The one-dimensional soft-Coulomb model of [Li–H–He–H]³⁺

Four electrons on a continuous line repel by w(r) = 1/√(r² + 1), in atomic units. Fixed nuclei of charges 3, 1, 2 and 1 at x = −6, −2, 2 and 6 attract each with v(x) = −3/√((x + 6)² + 1) − 1/√((x + 2)² + 1) − 2/√((x − 2)² + 1) − 1/√((x − 6)² + 1). E is the lowest singlet. Nuclear repulsion is not included.

Bounds, including those on v and orbital energies, are rounded outwards (lower ones down, upper ones up). Gaps come from the printed numbers.

Cutting the line at ±13 with Neumann conditions can only lower E, and v ≥ −0.701 outside. With one, two, three or four electrons out there, their repulsion dropped and the rest bounded as below, the energy is at least −7.195 − 0.701 = −7.896, −5.165 − 2 × 0.701 = −6.567, −2.925 − 3 × 0.701 = −5.028 or −4 × 0.701 = −2.804. So a lower bound for |x| < 13 holds on the whole line, up to −7.896.

At the nuclei, v(−6) = −3 − 1/√17 − 2/√65 − 1/√145 = −3.574, v(−2) = −3/√17 − 1 − 2/√17 − 1/√65 = −2.337, v(2) = −3/√65 − 1/√17 − 2 − 1/√17 = −2.857 and v(6) = −3/√145 − 1/√65 − 2/√17 − 1 = −1.858. Inside the cuts, orbitals 1 to 6 have energies of at least −2.925, −2.372, −2.124, −1.914, −1.713, −1.548. Dropping w gives E ≥ −2 × 2.925 − 2 × 2.372 = −10.594.

A preliminary trial state gives E ≤ −8.6. Bazley's inequality w ≥ P[P(w + c)⁻¹P]⁻¹P − c holds for any projection P and shift c > 0. If P keeps the orbital products with energy under the cutoff −8.6 + 6c, all others stay at or above −8.6, and a finite matrix gives the bound. Projected singly, the pairs in the orbitals (1,1,2,2), even or odd under exchange, would trade means for harmonic means:
pair | number | ⟨w⟩ | 1/⟨1/(w + 0.02)⟩ − 0.02
(1,1) even | 1 | 0.787 | 0.733
(1,2) odd | 3 | 0.132 − 6×10⁻⁵ ≈ 0.132 | 0.129
(1,2) even | 1 | 0.132 + 6×10⁻⁵ ≈ 0.132 | 0.129
(2,2) even | 1 | 0.729 | 0.645
First order is about −10.594 + 0.787 + 3 × 0.132 + 0.132 + 0.729 ≈ −8.550. The cutoff −8.48 keeps 82 singlets and gives −8.637. The best trial state's main configurations in the first eight orbitals have these uncertified weights.
orbitals | energy | in that matrix's lowest state | in the best trial state
(1,1,2,2) | −2 × 2.925 − 2 × 2.372 = −10.594 | 0.9063 | 0.8924
(1,1,2,5) | −2 × 2.925 − 2.372 − 1.713 = −9.935 | 0.0281 | 0.0278
(1,1,2,6) | −2 × 2.925 − 2.372 − 1.548 = −9.770 | 0.0204 | 0.0220
(1,1,2,3) | −2 × 2.925 − 2.372 − 2.124 = −10.346 | 0.0162 | 0.0190
(1,1,2,4) | −2 × 2.925 − 2.372 − 1.914 = −10.136 | 0.0050 | 0.0064
(1,1,4,5) | −2 × 2.925 − 1.914 − 1.713 = −9.477 | 0.0028 | 0.0031
(1,1,5,5) | −2 × 2.925 − 2 × 1.713 = −9.276 | 0.0025 | 0.0029
all others | – | 0.0187 | 0.0264

Rayleigh–Ritz with walls at ±13 gives upper bounds, and gaps are relative to w's effect, 1.98.
c | cutoff | Neumann states | lower | upper | gap | time
0.02 | −8.48 | 82 | −8.637 | −8.607 | 1.5% | 80 ms
0.15 | −7.7 | 247 | −8.624 | −8.611 | 0.66% | 0.13 s
0.3 | −6.8 | 667 | −8.6180 | −8.6126 | 0.27% | 0.32 s
So −8.6180 ≤ E ≤ −8.6126. Removing electrons in turn (the least spin is lowest, by Lieb–Mattis) leaves [Li–H–He–H]⁴⁺ in [−7.1936, −7.1920], costing 1.4190 to 1.4260, then [Li–H–He–H]⁵⁺ in [−5.16485, −5.16484], costing 2.02715 to 2.02876, then [Li–H–He–H]⁶⁺ in [−2.92471, −2.92470], costing 2.24013 to 2.24015.

Moving the four nuclei gives:
spacings | nuclear repulsion | that plus E
3, 3, 3 | 7w(3) + 7w(6) + 3w(9) = 3.6957 | [−5.7679, −5.7632]
3.5, 3.5, 3.5 | 7w(3.5) + 7w(7) + 3w(10.5) = 3.1974 | [−5.7882, −5.7833]
4, 4, 4 | 7w(4) + 7w(8) + 3w(12) = 2.81513 | [−5.8029, −5.7974]
4.5, 4.5, 4.5 | 7w(4.5) + 7w(9) + 3w(13.5) = 2.5131 | [−5.8204, −5.8106]
5.5, 5.5, 5.5 | 7w(5.5) + 7w(11) + 3w(16.5) = 2.0674 | [−5.853, −5.841]
The total falls at each step outwards.